Bounds on an excitation energy: 5 electrons in 5 orbitals of CH₂=CH···F···SH with F 2.53 Å from C2 and 1.72 Å from S

The reacting complex CH₂=CH···F···SH, with F 2.53 Å from C2 and 1.72 Å from S, in a straight line. Bond lengths in Å: C2–C3 1.32. We keep 5 electrons in 5 localized ROHF/6-31G orbitals of the doublet, and freeze the other 36. Filled in the mean field: 1 = σ(F–S), 2 = σ(C2–C3). Half filled: 3 = sp(C2). Empty: 4 = σ*(F–S), 5 = σ*(C2–C3).
H = Σ h_pq E_pq + ½ Σ (pq|rs) (E_pq E_rs − δ_qr E_ps), where E_pq = a†_p↑ a_q↑ + a†_p↓ a_q↓. It is defined by these rounded integrals, in millihartree, with h_pq = h_qp and (pq|rs) = (qp|rs) = (rs|pq). Any others are small, and are set to zero.
h11 = −2152, h22 = −2422, h33 = −1741, h44 = −1253, h55 = −1067, h12 = 5, h13 = 36, h14 = −253, h15 = 3, h23 = −31, h24 = −6, h25 = −118, h34 = −42, h35 = −30, h45 = −7
(11|11) = 748, (11|22) = 160, (11|33) = 208, (11|44) = 546, (11|55) = 159, (22|22) = 754, (22|33) = 476, (22|44) = 142, (22|55) = 674, (33|33) = 601, (33|44) = 179, (33|55) = 474, (44|44) = 486, (44|55) = 141, (55|55) = 656
(13|13) = 3, (14|14) = 163, (23|23) = 39, (25|25) = 139, (34|34) = 7, (35|35) = 34
(11|12) = 3, (11|13) = 20, (11|14) = 166, (11|15) = −4, (11|23) = 13, (11|24) = 2, (11|25) = 12, (11|34) = −15, (11|35) = −4, (11|45) = −3, (22|13) = −16, (22|14) = 24, (22|23) = −33, (22|25) = 10, (22|34) = 36, (22|35) = 31, (22|45) = 2, (33|12) = −3, (33|13) = −24, (33|14) = 38, (33|15) = 2, (33|23) = 39, (33|24) = 5, (33|25) = 92, (33|34) = 45, (33|35) = −11, (44|12) = 2, (44|13) = 19, (44|14) = 50, (44|15) = −2, (44|23) = 10, (44|25) = 10, (44|34) = −20, (44|35) = −3, (44|45) = −2, (55|13) = −16, (55|14) = 24, (55|23) = −30, (55|25) = 5, (55|34) = 36, (55|35) = 18
(13|14) = −4, (13|23) = −2, (13|25) = −4, (13|34) = −3, (14|15) = −2, (14|23) = 4, (14|25) = 3, (14|34) = 11, (23|24) = 4, (23|25) = 24, (23|34) = 3, (23|35) = 15, (23|45) = 2, (24|25) = 2, (24|35) = 2, (25|34) = 10, (25|35) = −24, (35|45) = 4

How far is the second doublet level above the first, and what is that state made of? Answer with proved bounds. The answer is for this Hamiltonian, not the real molecule. The exact low levels and their states were computed first, by diagonalization. No proof relies on them, but they were used to pose the problem, and help to choose where to start, which bounds to try or keep and when to stop. A ket such as |u2du0⟩ is the normalized, spin-adapted configuration with those occupations n1, n2, …, where u and d are single electrons that raise and lower the running spin by ½ (Condon–Shortley phases, creators in orbital order). Numbers are shown rounded, so 0.00 need not be exactly zero, and bounds are rounded outwards. Any number whose inputs aren't all shown comes from unrounded values, and a list of the lowest or largest may stop within a tie.

Setting up
E₁ ≤ E₂ ≤ … are the levels of H on the 75 doublet configurations of 5 electrons.
Measure energies from ⟨22u00|H|22u00⟩ = 2h11 + 2h22 + h33 + (11|11) + (22|22) + 4(11|22) + 2(11|33) + 2(22|33) − (13|13) − (23|23) = −2·2152 − 2·2422 − 1741 + 748 + 754 + 4·160 + 2·208 + 2·476 − 3 − 39 = −7421. The mean field of |22u00⟩, F_pq = h_pq + Σ_r n_r [(pq|rr) − ½(pr|rq)], has F11 = −877.5, F22 = −891.5, F33 = −114.5, F44 = 135.5, F55 = 917, F13 = 12, F23 = −18.5, F34 = 22.5 and F45 = −9, with the rest at most 6 in size.
The lowest diagonal energies:
  |22u00⟩ at 0
  ⟨220u0|H|220u0⟩ = F44 − F33 + ½(33|33) − (33|44) + ½(34|34) = 135.5 + 114.5 + ½·601 − 179 + ½·7 = 375 (sp(C2) → σ*(F–S))
  ⟨u2du0|H|u2du0⟩ = F44 − F11 − (11|44) + 1.5(13|13) + ½(14|14) = 135.5 + 877.5 − 546 + 1.5·3 + ½·163 = 553 (σ(F–S) → σ*(F–S))
  |2u200⟩ at 621

A lower bound on E₃
A short sum of squares and the bootstrap with a penalty were tried first, without success. Bounds on E₃, E₄, E₅ and E₆ were sought with four model spaces from a greedy search, and the one below was picked for a wide gap, favouring fewer states to follow. Gershgorin's theorem, with positive weights w, comes from a square (w_g c_f ± w_f c_g)² in the amplitudes of each two coupled configurations. Outside a chosen model space, it puts H above the diagonal matrix G_f = H_ff − R_f/w_f, with R_f = Σ |H_fg| w_g over the others outside. If the model space has m configurations, then by min-max level m + 1 is at least the lowest row G_f.
Take |22u00⟩ and |220u0⟩ as the model space. Equal weights give:
  |u2du0⟩: 553 − (139 to |u0du2⟩ + 135 to |u2ud0⟩ + 85 to |02u20⟩ + 255 to 37 others) = −61
  |2u200⟩: 621 − (163 to |0u220⟩ + 75 to |2020u⟩ + 47 to |2ud0u⟩ + 219 to 22 others) = 117
  |u2ud0⟩: 717 − (139.6 to |02u20⟩ + 139 to |u0ud2⟩ + 135 to |u2du0⟩ + 291.6 to 34 others) = 12
The other 70 rows are at least 156. So E₃ ≥ −61. No weights can lift every row above a configuration's second-order energy, the lowest root of t = H_ff − Σ H_fg²/(H_gg − t), since each neighbour g needs w_g ≥ |H_fg| w_f/(H_gg − t). The lowest root, for |u2du0⟩, is t = 553 − 135²/(717 − t) − 85²/(1402 − t) − 139²/(3162 − t) − … = 460. The true limit for weights is 427 (computed), the lowest level outside the model space if every coupling is made negative. To reach a target t, start at w = 1 and keep raising each weight to the first whole number above R_f/(H_ff − t).
Take the target t = 420, which bisection finds to be the highest multiple of 10 that weights of up to 200 reach. Six rows fall short, the worst needing 614/133 = 4.6 for |u2du0⟩, 504/201 = 2.5 for |2u200⟩ and 705/297 = 2.4 for |u2ud0⟩. The weights settle at 67 for |u2du0⟩; 44 for |u2ud0⟩; 18 for |u2200⟩; 13 for |02u20⟩; 7 for |2u200⟩; 2 to 4 for 27 more; 1 elsewhere. For example:
  |u2du0⟩: 553 − (135·44 to |u2ud0⟩ + 85·13 to |02u20⟩ + 1814 to 38 others)/67 = 421
  |u2ud0⟩: 717 − (135·67 to |u2du0⟩ + 140·13 to |02u20⟩ + 2109 to 35 others)/44 = 422
So E₃ ≥ 420.

Trial states for E₁ and E₂
The eigenvalues θ₁ ≤ θ₂ ≤ … of H in a trial space of selected configurations (Ritz values) bound the levels from above. Their unit vectors φ_k, with the largest coefficient positive, have residuals r_k = (H − θ_k)φ_k outside that space. Select |22u00⟩ and |220u0⟩, and follow two states. Their matrix's lower triangle:
  |22u00⟩: 0
  |220u0⟩: 0, 375
Then θ = (0.0, 375.0) and |r|² = (47900, 38100). Here φ₁ = 1.00|22u00⟩; φ₂ = 1.00|220u0⟩. Lehmann's bound is Temple's for m states at once. If level m + 1 is at least β > θ_m, then levels 1 to m are at least the eigenvalues, in order, of the matrix L_kl = θ_k δ_kl − r_k·r_l/√((β − θ_k)(β − θ_l)). With β = 420, L11 = 0.0 − 47900/420 = −114, L22 = 375.0 − 38090/45 = −471 and L12 = 950/√(420·45) = 6.9. Its eigenvalues give E₁ ≥ −472 and E₂ ≥ −114. From here, aim for a window of at most 2 on E₂ − E₁.
Large residuals:
  |2udu0⟩: H_ff = 943.5, r₁ = 2.1, r₂ = −40
  |2u0ud⟩: H_ff = 1716.5, r₁ = −12, r₂ = 91
  |2u0du⟩: H_ff = 1577.5, r₁ = −4.2, r₂ = 52
  |20u02⟩: H_ff = 2609, r₁ = 139, r₂ = 0
  |200u2⟩: H_ff = 2981, r₁ = 0, r₂ = 139
  |u2du0⟩: H_ff = 553, r₁ = −3.5, r₂ = 53
  |02u20⟩: H_ff = 1402, r₁ = 163, r₂ = 4
This step's goal is to bring the window on E₂ below 0.92. Steps of up to six configurations were tried, but the best of each size falls short of that, so settle for a smaller one. Add all but |2udu0⟩ and |u2du0⟩, the best five of these for the windows on E₁ and E₂. Then θ = (−26.0, 360.7) and |r|² = (3120, 7300). With β = 420, L11 = −26.0 − 3120/446 = −33.0, L22 = 360.749 − 7299.9/59.251 = 237.55 and L12 = 436/√(446·59.251) = 2.7. Its eigenvalues give E₁ ≥ −33.1 and E₂ ≥ 237. Choosing by |r₂| gives θ = (−0.1, 345.6), |r|² = (47800, 7280), E₁ ≥ −114.5, E₂ ≥ 248.2.
Large residuals:
  |2udu0⟩: H_ff = 943.5, r₁ = 2.0, r₂ = −37
  |2u002⟩: H_ff = 2130, r₁ = 26, r₂ = 0.77
  |202u0⟩: H_ff = 1837, r₁ = −3.9, r₂ = 39
  |20uud⟩: H_ff = 2268, r₁ = 2.9, r₂ = −28
  |20udu⟩: H_ff = 2248, r₁ = −2.0, r₂ = −16
  |u2ud0⟩: H_ff = 717, r₁ = −15, r₂ = −14
  |u2du0⟩: H_ff = 553, r₁ = −13, r₂ = 52
This step's goal is to bring the window on E₂ below 0.92. Steps of up to six configurations were tried, but the best of each size falls short of that, so settle for a smaller one. Add |2udu0⟩, |202u0⟩, |20uud⟩ and |20udu⟩, the best four of these for the windows on E₁ and E₂. Then θ = (−26.0, 356.6) and |r|² = (3090, 3400). With β = 420, L11 = −26.04 − 3090/446 = −32.97, L22 = 356.55 − 3401/63.45 = 302.95 and L12 = 169/√(446·63.45) = 1.0. Its eigenvalues give E₁ ≥ −33.0 and E₂ ≥ 302. Choosing by |r₂| gives θ = (−26.3, 343.8), |r|² = (2850, 4500), E₁ ≥ −32.8, E₂ ≥ 284.8.
The largest |r| are 51 on |u2du0⟩, 26 on |2u002⟩ and 25 on |2020u⟩. Totals above each cut:
  above 10: eight configurations, gain 1.8, 13, share 93%, 91%
  above 5: 12 configurations, gain 1.9, 14, share 96%, 96%
  above 3: 24 configurations, gain 2.0, 14, share 98%, 99%
  above 2: 34 configurations, gain 2.0, 14, share 99.7%, 99.8%
Here the gains are second-order estimates, and the shares are parts of |r|², for each state in turn. This step's goal is to bring the window on E₂ below 0.92. Of the cuts on |r| that were tried (50, 30, 20, 10, 5 and 3), take the highest that meets the goal. Add all above 3, and then any whose new residuals are above it, which takes the trial space from 11 to 47 configurations. Then θ = (−27.997, 333.543) and |r|² = (33.7, 40.1). With β = 420, L11 = −27.9966 − 33.7/448 = −28.0718, L22 = 333.5432 − 40.13/86.5 = 333.079 and L12 = −6.71/√(448·86.5) = −0.034. Its eigenvalues give E₁ ≥ −28.072 and E₂ ≥ 333.07.

Result
E₂ lies in [333.07, 333.544] and E₁ lies in [−28.072, −27.996]. So the excitation energy, E₂ − E₁, is between 333.07 + 27.996 = 361.066 and 333.544 + 28.072 = 361.616, or in [9.825, 9.841] eV. Diagonalization gives E₂ − E₁ = 361.53 (computed).

The state of E₂
Here φ₁ = 0.99|22u00⟩ − 0.12|02u20⟩ − 0.05|20u02⟩ + 0.02|u2du0⟩ + …; φ₂ = 0.91|220u0⟩ − 0.35|u2du0⟩ + 0.17|u2ud0⟩ − 0.06|u2200⟩ + …. As E₁ ≤ −27.996 and E₃ ≥ 420, every other level is at least 86.4 from θ₂. The part of φ₂ on those levels is then at most |r| over that distance, so φ₂ is within arcsin(6.33/86.46) = 0.074 radians of the true state. Angles obey the triangle inequality, so in the true state these configurations have the weights:
  |220u0⟩: cos²(arccos 0.914 ± 0.074), in [0.77, 0.89]
  |u2du0⟩: cos²(arccos 0.348 ± 0.074), in [0.07, 0.18]
  |u2ud0⟩: cos²(arccos 0.170 ± 0.074), in [0.00, 0.06]

A second case: 4 electrons in a triplet, with the same Hamiltonian

How far is the second triplet level above the first, and what is that state made of? Answer with proved bounds. Again the exact levels and states were used to pose the problem, and help to choose where to start, which bounds to try or keep and when to stop.

Setting up
E₁ ≤ E₂ ≤ … are the levels of H on the 45 triplet configurations of 4 electrons.
Measure energies from ⟨u2u00|H|u2u00⟩ = h11 + 2h22 + h33 + (22|22) + 2(11|22) + (11|33) + 2(22|33) − (13|13) − (23|23) = −2152 − 2·2422 − 1741 + 754 + 2·160 + 208 + 2·476 − 3 − 39 = −6545. The mean field of |u2u00⟩ has F11 = −1251.5, F22 = −1051.5, F33 = −321, F44 = −329, F55 = 758, F14 = −82.5, F23 = −31.5, F25 = −11.5 and F34 = 35.5, with the rest at most 7 in size.
The lowest diagonal energies:
  ⟨2uu00|H|2uu00⟩ = F11 − F22 + ½(11|11) − (11|22) + ½(13|13) − ½(23|23) = −1251.5 + 1051.5 + ½·748 − 160 + ½·3 − ½·39 = −4 (σ(C2–C3) → σ(F–S))
  |u2u00⟩ at 0
  ⟨u20u0|H|u20u0⟩ = F44 − F33 + ½(33|33) − (33|44) + ½(13|13) − ½(14|14) + ½(34|34) = −329 + 321 + ½·601 − 179 + ½·3 − ½·163 + ½·7 = 37 (sp(C2) → σ*(F–S))

A lower bound on E₄
Bounds on E₃, E₄, E₅ and E₆ were sought with four model spaces from a greedy search, and the one below was picked for a wide gap, favouring fewer states to follow.
Take |u2u00⟩, |2uu00⟩ and |u20u0⟩ as the model space. Equal weights give:
  |uudu0⟩: 571 − (70.2 to |uuud0⟩ + 68 to |2u0u0⟩ + 60 to |0uu20⟩ + 247.5 to 28 others) = 125
  |uu200⟩: 576 − (150 to |0u2u0⟩ + 63 to |u020u⟩ + 40.8 to |uud0u⟩ + 220.5 to 19 others) = 101.7
  |uduu0⟩: 578.5 − (133 to |uuud0⟩ + 100 to |0uu20⟩ + 34 to |2u0u0⟩ + 191.7 to 27 others) = 120
The other 39 rows are at least 124. So E₄ ≥ 101. The lowest root, for |uuud0⟩, is t = 703 − 133²/(578.5 − t) − 70²/(571 − t) − 159²/(1434 − t) − … = 464. The true limit for weights is 400 (computed).
Take the target t = 380, which bisection finds to be the highest multiple of 20 that weights of up to 40 reach. Six rows fall short, the worst needing 445/191 = 2.3 for |uudu0⟩, 474/196 = 2.4 for |uu200⟩ and 458/198.5 = 2.3 for |uduu0⟩. The weights settle at 16 for |uduu0⟩; 14 for |uuud0⟩; 13 for |uudu0⟩; 9 for |uu200⟩; 6 for |2u0u0⟩; 5 for |0uu20⟩; 3 for |0u2u0⟩; 2 for 11 more; 1 elsewhere. For example:
  |uduu0⟩: 578.5 − (133·14 to |uuud0⟩ + 100·5 to |0uu20⟩ + 744 to 28 others)/16 = 384
  |uuud0⟩: 703 − (133·16 to |uduu0⟩ + 70·13 to |uudu0⟩ + 1422 to 20 others)/14 = 384
So E₄ ≥ 380.

Trial states for E₁ and E₂
Select |u2u00⟩, |2uu00⟩ and |u20u0⟩, and follow three states. Their matrix's lower triangle:
  |u2u00⟩: 0
  |2uu00⟩: −5, −4
  |u20u0⟩: 15, 0, 37
Then θ = (−9.4, 0.1, 42.4) and |r|² = (40600, 37800, 41400). Here φ₁ = 0.72|u2u00⟩ + 0.66|2uu00⟩ − 0.23|u20u0⟩; φ₂ = 0.75|2uu00⟩ − 0.61|u2u00⟩ + 0.25|u20u0⟩; φ₃ = 0.94|u20u0⟩ + 0.34|u2u00⟩ − 0.04|2uu00⟩. With β = 380, L11 = −9.4 − 40600/389 = −114, L22 = 0.1 − 37770/380 = −99.3, L33 = 42.38 − 41400/337.6 = −80.3, L12 = 8310/√(389·380) = 21.6, L13 = −2210/√(389·337.6) = −6.1 and L23 = 969/√(380·337.6) = 2.7. Its eigenvalues give E₁ ≥ −131, E₂ ≥ −85 and E₃ ≥ −80. From here, aim for a window of at most 5 on E₂ − E₁.
Large residuals:
  |u0u02⟩: H_ff = 2611, r₁ = 0.72·139 = 100, r₂ = −85, r₃ = 47
  |u00u2⟩: H_ff = 2645, r₁ = −32, r₂ = 34, r₃ = 0.94·139 = 131
  |02uu0⟩: H_ff = 830, r₁ = 0.72·164 − 0.23·12 = 115, r₂ = −97, r₃ = 67
  |0uu20⟩: H_ff = 1434, r₁ = 107, r₂ = 0.752·163 = 123, r₃ = −5.9
This step's goal is to bring the window on E₁ below 2.3. Steps of up to five configurations, from a longer list, were tried, but the best of each size falls short of that, so settle for a smaller one. Add |u00u2⟩, |02uu0⟩ and |0uu20⟩, the best three of these for the windows on E₁ and E₂. Then θ = (−35.5, −20.5, 31.8) and |r|² = (20100, 5420, 18500). With β = 380, L11 = −35.45 − 20100/415 = −84, L22 = −20.51 − 5420/400.5 = −34.04, L33 = 31.8 − 18500/348 = −21, L12 = 5930/√(415·400.5) = 14.5, L13 = 1400/√(415·348) = 3.7 and L23 = −1120/√(400.5·348) = −3.0. Its eigenvalues give E₁ ≥ −89, E₂ ≥ −30.6 and E₃ ≥ −21. Choosing by |r₁| gives θ = (−41.5, −21.0, 38.8), |r|² = (5080, 3380, 38800), E₁ ≥ −87.8, E₂ ≥ −42.3.
Large residuals:
  |2u0u0⟩: H_ff = 705, r₁ = −11, r₂ = −35, r₃ = −9.2
  |2u00u⟩: H_ff = 673, r₁ = −11, r₂ = −29, r₃ = 0.54
  |uu0ud⟩: H_ff = 1356, r₁ = −28, r₂ = 12, r₃ = 89
  |u020u⟩: H_ff = 1931, r₁ = −23, r₂ = 4.1, r₃ = −4.5
  |u0u02⟩: H_ff = 2611, r₁ = 126, r₂ = −46, r₃ = 25
  |00uu2⟩: H_ff = 3441, r₁ = −23, r₂ = 8.5, r₃ = −8.1
This step's goal is to bring the window on E₁ below 2.3. Steps of up to six configurations were tried, but the best of each size falls short of that, so settle for a smaller one. Add all but |2u00u⟩ and |u020u⟩, the best four of these for the windows on E₁ and E₂. Then θ = (−42.6, −22.9, 25.4) and |r|² = (2810, 1930, 8470). With β = 380, L11 = −42.63 − 2810/423 = −49.3, L22 = −22.9 − 1930/403 = −27.7, L33 = 25.427 − 8465/354.57 = 1.55, L12 = 27.2/√(423·403) = 0.066, L13 = 2050/√(423·354.57) = 5.3 and L23 = −806/√(403·354.57) = −2.1. Its eigenvalues give E₁ ≥ −49.9, E₂ ≥ −27.9 and E₃ ≥ 2.2. Choosing by |r₁| gives θ = (−42.9, −21.1, 25.5), |r|² = (2300, 3220, 8470), E₁ ≥ −49.0, E₂ ≥ −29.4.
The largest |r| are 47 on |ud0uu⟩, 47 on |uudu0⟩ and 37 on |u02u0⟩. Totals above each cut:
  above 30: four configurations, gain 0.54, 1.5, 6.8, share 18%, 53%, 69%
  above 20: nine configurations, gain 1.3, 1.5, 8.8, share 68%, 56%, 93%
  above 10: 16 configurations, gain 2.1, 2.1, 9.1, share 95%, 91%, 98%
  above 3: 28 configurations, gain 2.2, 2.3, 9.1, share 99.92%, 99.7%, 99.9%
This step's goal is to bring the window on E₁ below 2.3. Of the cuts on |r| that were tried (30, 20 and 10), take the highest that meets the goal. Add all above 10, and then any whose new residuals are above it, which takes the trial space from 10 to 27 configurations. Then θ = (−44.82, −25.04, 15.90) and |r|² = (214, 221, 103). With β = 380, L11 = −44.819 − 214/425 = −45.32, L22 = −25.037 − 221.5/405 = −25.584, L33 = 15.898 − 103.4/364 = 15.61, L12 = −11.2/√(425·405) = −0.027, L13 = 8.77/√(425·364) = 0.022 and L23 = −6.32/√(405·364) = −0.016. Its eigenvalues give E₁ ≥ −45.33, E₂ ≥ −25.59 and E₃ ≥ 15.61.

Result
E₂ lies in [−25.59, −25.03] and E₁ lies in [−45.33, −44.81]. So the excitation energy, E₂ − E₁, is between −25.59 + 44.81 = 19.22 and −25.03 + 45.33 = 20.3, or in [0.523, 0.553] eV. Diagonalization gives E₂ − E₁ = 19.75 (computed).

The state of E₂
Here φ₁ = 0.92|u2u00⟩ + 0.25|2uu00⟩ − 0.23|u20u0⟩ − 0.17|02uu0⟩ + …; φ₂ = 0.96|2uu00⟩ − 0.23|u2u00⟩ − 0.11|0uu20⟩ + 0.10|u20u0⟩ + …; φ₃ = 0.96|u20u0⟩ + 0.24|u2u00⟩ + 0.09|uudu0⟩ − 0.06|02uu0⟩ + …. As E₁ ≤ −44.81 and E₃ ≥ 15, every other level is at least 19.7 from θ₂. The part of φ₂ on those levels is then at most |r| over that distance, so φ₂ is within arcsin(14.9/19.77) = 0.86 radians of the true state. Angles obey the triangle inequality, so in the true state these configurations have the weights:
  |2uu00⟩: cos²(arccos 0.958 ± 0.86), in [0.16, 1.00]
  |u2u00⟩: cos²(arccos 0.233 ± 0.86), in [0.00, 0.80]